Density-matrix conditions for a sawtooth ring of 3 triangles in the Hubbard model

The six sites have one orbital each, and the nine bonds are 1–2–3, 1–3, 1–4, 1–5, 2–4, 2–6, 3–5 and 3–6. The Hamiltonian is H = −Σ tᵢⱼhᵢⱼ + U Σ nᵢ↑nᵢ↓, where hᵢⱼ = Σσ (c†ᵢσ cⱼσ + h.c.) hops along a bond. The hopping tᵢⱼ is 2 on 1–4, 1–5, 2–4, 2–6, 3–5 and 3–6, and 1 on the other bonds, with U = 8.

We bound E₀, the lowest energy of this finite lattice model with six electrons and any spin, by minimizing ⟨H⟩ under conditions that every two-electron density matrix obeys. The dual solutions are verified in interval arithmetic.

Bounds are rounded outwards (lower ones down, upper ones up). Gaps, gains and their percentages come from the printed numbers, and those marked ≤ are rounded up.

The one-electron levels are −5.123, −1.562 (twice), 2.562 (twice) and 3.123, so six free electrons close a shell below a gap of 4.124. The best determinant found, which breaks spin symmetry with |n↑ − n↓| up to 0.74, gives E₀ ≤ −5.844 and a Lanczos vector of spin 0 over 400 determinants gives E₀ ≤ −7.610, a correlation energy of 1.766.

Averaged over spin rotations and the six permutations of the sites that preserve H, the one- and two-electron density matrices have 80 distinct entries, which fix ⟨H⟩ and are tied by ⟨Σnᵢ⟩ = 6 and ⟨c†c(Σnᵢ − 6)⟩ = 0. Condition D asks for ⟨A†A⟩ ≥ 0 for every combination A of products cc, which gives blocks of 21 singlet and 15 triplet pairs. Alone, it lets all 15 electron pairs take the ground state of two electrons with the one-body terms divided by 5. That energy is at least −1.7441 for a singlet and −1.3370 for a triplet, so E₀ ≥ 15×(−1.7441) = −26.1615. This puts 5.21 electrons in one orbital.

Q does the same for c†c†, and G for c†c less a constant, with 36 charge and 36 spin operators. T1 and T2 ask for ⟨A†A + AA†⟩ ≥ 0 with A made of ccc or of c†cc, in which three-electron terms cancel; T2 has 216 spin-½ and 90 spin-3/2 operators. Symmetry splits the blocks further.

conditions | largest block | seconds | E₀ ≥ | gap/correlation energy
DQ | 13 | 0.05 | −10.263 | 150%
DG | 20 | 0.08 | −8.265 | 37%
DQG | 20 | 0.1 | −8.133 | 30%
DQG + T1 | 36 | 0.2 | −7.752 | 8.0%
DQG + T2 terms within a bond | 31 | 0.1 | −8.086 | 27%
DQG + T2 terms on any two sites | 52 | 0.2 | −7.845 | 13%
DQG + T1 + T2 | 112 | 0.8 | −7.674 | 3.6%

The optima found violate the missing conditions by these lowest eigenvalues, for A with a unit vector of coefficients over distinct products of spin orbitals.

optimum | Q (singlet, triplet) | G (charge, spin) | T1 (spin ½, 3/2) | T2 (spin ½, 3/2)
D | −1.8, −1.8 | −2.1, −10 | −1.9, −1.9 | −10, −10
DQ | imposed | −0.41, −0.41 | −0.15, −0.080 | −0.50, −0.43
DG | −0.053, −0.0046 | imposed | −0.049, −0.032 | −0.074, −0.046
DQG | imposed | imposed | −0.053, −0.029 | −0.068, −0.045
DQG + T1 | imposed | imposed | imposed | −0.0094, −0.0054

A most violated T2 operator at the DQG optimum has 1%, 45% and 54% of its weight on one, two and three sites. Of the 0.459 that T1 and T2 gain together, T1 alone brings 83% and T2 within bonds 10%. Taking one block out of DQG lowers its unrounded bound by 0.444 for G's spin block, 0.263 for G's charge block, 0.126 for Q's singlets and 0.110 for D's singlets, and by under 0.001 for D's triplets or Q's triplets. Some of the uncertified optimal moments compare with the symmetry-averaged trial state's as follows.

moment | DQ | DQG | all five | trial state
⟨n₁⟩ | 0.989 | 0.990 | 0.994 | 0.995
⟨n₄⟩ | 1.011 | 1.010 | 1.006 | 1.006
⟨n₁↑n₁↓⟩ | 0.068 | 0.102 | 0.114 | 0.117
⟨n₄↑n₄↓⟩ | 0.079 | 0.109 | 0.116 | 0.118
⟨h₁₂⟩ | 0.207 | 0.259 | 0.196 | 0.188
⟨h₁₄⟩ | 1.098 | 1.034 | 1.050 | 1.057
⟨S₁·S₂⟩ | 0.036 | 0.049 | 0.080 | 0.087
⟨S₁·S₄⟩ | −0.529 | −0.310 | −0.311 | −0.311
natural occupation 2 | 1.839 | 1.750 | 1.743 | 1.752
natural occupation 3 | 1.839 | 1.750 | 1.743 | 1.752
natural occupation 4 | 0.161 | 0.235 | 0.245 | 0.238
natural occupation 5 | 0.161 | 0.235 | 0.245 | 0.238

As the electron number N varies, the first three rungs give these lower bounds.

N | best determinant | trial spin | E₀ ≤ | DQ | DG | DQG | last gap/correlation energy
2 | −8.85294 | 0 | −9.39898 | −9.39899 | −9.39900 | −9.39899 | ≤0.01%
3 | −9.373 | 1/2 | −10.149 | −10.839 | −10.404 | −10.399 | 32%
4 | −9.609 | 1 | −10.683 | −11.862 | −11.137 | −11.059 | 35%
5 | −7.903 | 1/2 | −9.593 | −11.875 | −10.615 | −10.497 | 53%
6 | −5.844 | 0 | −7.610 | −10.263 | −8.265 | −8.133 | 30%
7 | 0.731 | 1/2 | −0.694 | −2.902 | −2.706 | −1.545 | 60%
8 | 7.960 | 1 | 7.003 | 6.024 | 4.524 | 6.567 | 46%